Effective mass along ∇x from the ground state's density, in a rhombohedral lattice with space group R3̄

In the infinite continuum, H = −∇² + (∇²√ρ)/√ρ has ground state √ρ, where

ρ = 1 − 0.25 C₁ + 0.08 C₂
C₁ = cos(x + z) + cos(y − z) + cos(x − y − z)
C₂ = cos(2x − y − 3z) + cos(x − 2y + 3z) + cos(x + y + 3z)

The coordinates are the phases of the reciprocal basis vectors, in which ∇² = ∂x² + ∂x∂y + ∂y² + 0.25∂z². For small k along ∇x the lowest band is φ|k|². Bound φ = m/m*, which is also a mean-field condensate's superfluid fraction at this density.

Bounds are rounded outwards (lower ones down, upper ones up). Percentages come from the printed numbers.

For periodic u, the state √ρ exp(iκ(x + u)) has energy κ²J, where J = ⟨ρ|∇(x + u)|²⟩ is a mean over the cell. The best u is exact to order κ², so φ = min J. Subdividing the cell proves 0.29 ≤ ρ ≤ 1.71, so φ ≥ 0.29. By Cauchy–Schwarz, any conserved current also gives a lower bound. A uniform one gives φ ≥ 1/⟨1/ρ⟩ ≥ 0.88. At fixed x, ρ averages to 1, so no u(x) improves on φ ≤ 1.

Any u has a residual r = ∇·ρ∇(x + u), and correcting it would lower J by exactly ⟨r (−∇·ρ∇)⁻¹ r⟩. Replacing ρ there by its extremes puts the minimum between J − R/0.29 and J − R/1.71, where R = ⟨r (−∇²)⁻¹ r⟩. These 31 waves are needed, with −∇²f = tf:

wave | t | mean square
f₁ = sin(x + z) | 1.25 | 1/2
f₂ = sin(x − y − z) | 1.25 | 1/2
f₃ = sin(y − z) | 1.25 | 1/2
f₄ = sin(2x − y − 3z) | 5.25 | 1/2
f₅ = sin(x + y + 3z) | 5.25 | 1/2
f₆ = sin(x − 2z) | 2 | 1/2
f₇ = sin(x − y + 2z) | 2 | 1/2
f₈ = sin(y + 2z) | 2 | 1/2
f₉ = sin(2x − y) | 3 | 1/2
f₁₀ = sin(x + y) | 3 | 1/2
f₁₁ = sin(x − 2y) | 3 | 1/2
f₁₂ = sin(2x + 2z) | 5 | 1/2
f₁₃ = sin(2x − 2y − 2z) | 5 | 1/2
f₁₄ = sin(x + 4z) | 5 | 1/2
f₁₅ = sin(x − y − 4z) | 5 | 1/2
f₁₆ = sin(2y − 2z) | 5 | 1/2
f₁₇ = sin(y − 4z) | 5 | 1/2
f₁₈ = sin(3x − y − 2z) | 8 | 1/2
f₁₉ = sin(2x − 4z) | 8 | 1/2
f₂₀ = sin(2x − 2y + 4z) | 8 | 1/2
f₂₁ = sin(2x − 3y + 2z) | 8 | 1/2
f₂₂ = sin(x + 2y + 2z) | 8 | 1/2
f₂₃ = sin(2y + 4z) | 8 | 1/2
f₂₄ = sin 3x | 9 | 1/2
f₂₅ = sin(3x − 3y) | 9 | 1/2
f₂₆ = sin(3x − 2y − 4z) | 11 | 1/2
f₂₇ = sin(2x + y + 4z) | 11 | 1/2
f₂₈ = sin(x − 3y + 4z) | 11 | 1/2
f₂₉ = sin(x + y − 6z) | 12 | 1/2
f₃₀ = sin(x − 2y − 6z) | 12 | 1/2
f₃₁ = sin(4x − 2y − 6z) | 21 | 1/2

∇x·∇C₁ = −f₁ − 0.5 f₂ − 0.5 f₃ and ∇x·∇C₂ = −1.5 f₄ − 1.5 f₅. So u = 0 has r = 0.25 f₁ + 0.125 f₂ + 0.125 f₃ − 0.12 f₄ − 0.12 f₅ and R = 0.25²×(1/2)/1.25 + 0.125²×(1/2)/1.25 + 0.125²×(1/2)/1.25 + 0.12²×(1/2)/5.25 + 0.12²×(1/2)/5.25 ≈ 0.04024, giving 0.861 ≤ φ ≤ 0.977, which gains nothing from below. Next vary u in f₁, f₂, f₃ and f₄.

−∇·(C₁∇f₁) = (1/2) f₇ + (1/2) f₈ + (3/4) f₉ + (3/4) f₁₀ + (5/4) f₁₂
−∇·(C₂∇f₁) = (1/2) f₈ − (1/4) f₁₅ + (1/4) f₁₆ + f₁₈ + f₂₀ + (7/4) f₂₇
−∇·(C₁∇f₂) = (1/2) f₆ − (1/2) f₈ + (3/4) f₉ + (3/4) f₁₁ + (5/4) f₁₃
−∇·(C₂∇f₂) = (1/2) f₆ + (1/4) f₁₂ + (1/4) f₁₇ + f₂₁ − f₂₃ + (7/4) f₂₆
−∇·(C₁∇f₃) = (1/2) f₆ − (1/2) f₇ + (3/4) f₁₀ − (3/4) f₁₁ + (5/4) f₁₆
−∇·(C₂∇f₃) = −(1/2) f₇ − (1/4) f₁₃ − (1/4) f₁₄ + f₁₉ + f₂₂ − (7/4) f₂₈
−∇·(C₁∇f₄) = (3/2) f₆ + (9/4) f₁₃ + (9/4) f₁₅ + 3 f₁₈ + 3 f₁₉ + (15/4) f₂₆
−∇·(C₂∇f₄) = (9/4) f₂₄ + (9/4) f₂₅ + 3 f₂₉ + 3 f₃₀ + (21/4) f₃₁

With coefficients c₁, c₂, c₃ and c₄, J = 1 − 0.25 c₁ − 0.125 c₂ − 0.125 c₃ + 0.12 c₄ + 0.625 c₁² + 0.625 c₂² + 0.625 c₃² + 2.625 c₄². Near its minimum, u = 0.2 f₁ + 0.1 f₂ + 0.1 f₃ − 0.02 f₄ has J ≈ 0.96115 and
r = −0.015 f₄ − 0.12 f₅ + 0.0135 f₆ + 0.0165 f₇ + 0.0045 f₈ + 0.05625 f₉ + 0.05625 f₁₀ + 0.0605 f₁₂ + 0.022 f₁₃ + 0.002 f₁₄ − 0.00725 f₁₅ + 0.02725 f₁₆ − 0.002 f₁₇ − 0.031 f₁₈ − 0.023 f₁₉ − 0.016 f₂₀ − 0.008 f₂₁ − 0.008 f₂₂ + 0.008 f₂₃ + 0.0036 f₂₄ + 0.0036 f₂₅ − 0.03275 f₂₆ − 0.028 f₂₇ + 0.014 f₂₈ + 0.0048 f₂₉ + 0.0048 f₃₀ + 0.0084 f₃₁.
Then R ≈ 0.00328 (its largest parts being 42% from f₅, 16% from f₉ and 16% from f₁₀), so 0.9498 ≤ φ ≤ 0.9593. The best u has the symmetry of ∇x·∇ρ, and all such waves up to a cutoff give:

symmetrized waves in u | J ≤ | φ ≥ | φ ≤ | width/(1 − φ) | time
25 with t ≤ 5.25 | 0.9581 | 0.9566 | 0.9579 | 3.1% | 5 ms
56 with t ≤ 11 | 0.95765 | 0.95744 | 0.95762 | 0.42% | 2 ms
140 with t ≤ 19.25 | 0.957587 | 0.957562 | 0.957583 | 0.050% | 4 ms
312 with t ≤ 32 | 0.9575777 | 0.9575760 | 0.9575774 | 0.0033% | 9 ms

So 1.0443020 ≤ m*/m ≤ 1.0443036. Second order in ρ − 1 gives 1 − 0.04024, which is provably too high, by about 5.1% of 1 − φ. Along ∇z, φ lies in [0.9764, 0.9765], so that direction is lighter.

Changing the modulation gives:

ρ | second order | certified φ
1 − 0.125 C₁ + 0.04 C₂ | 0.9899 | [0.9898, 0.9899]
1 + 0.08 C₂ | 0.9973 | [0.9972, 0.9973]
1 − 0.25 C₁ | 0.9625 | [0.9602, 0.9603]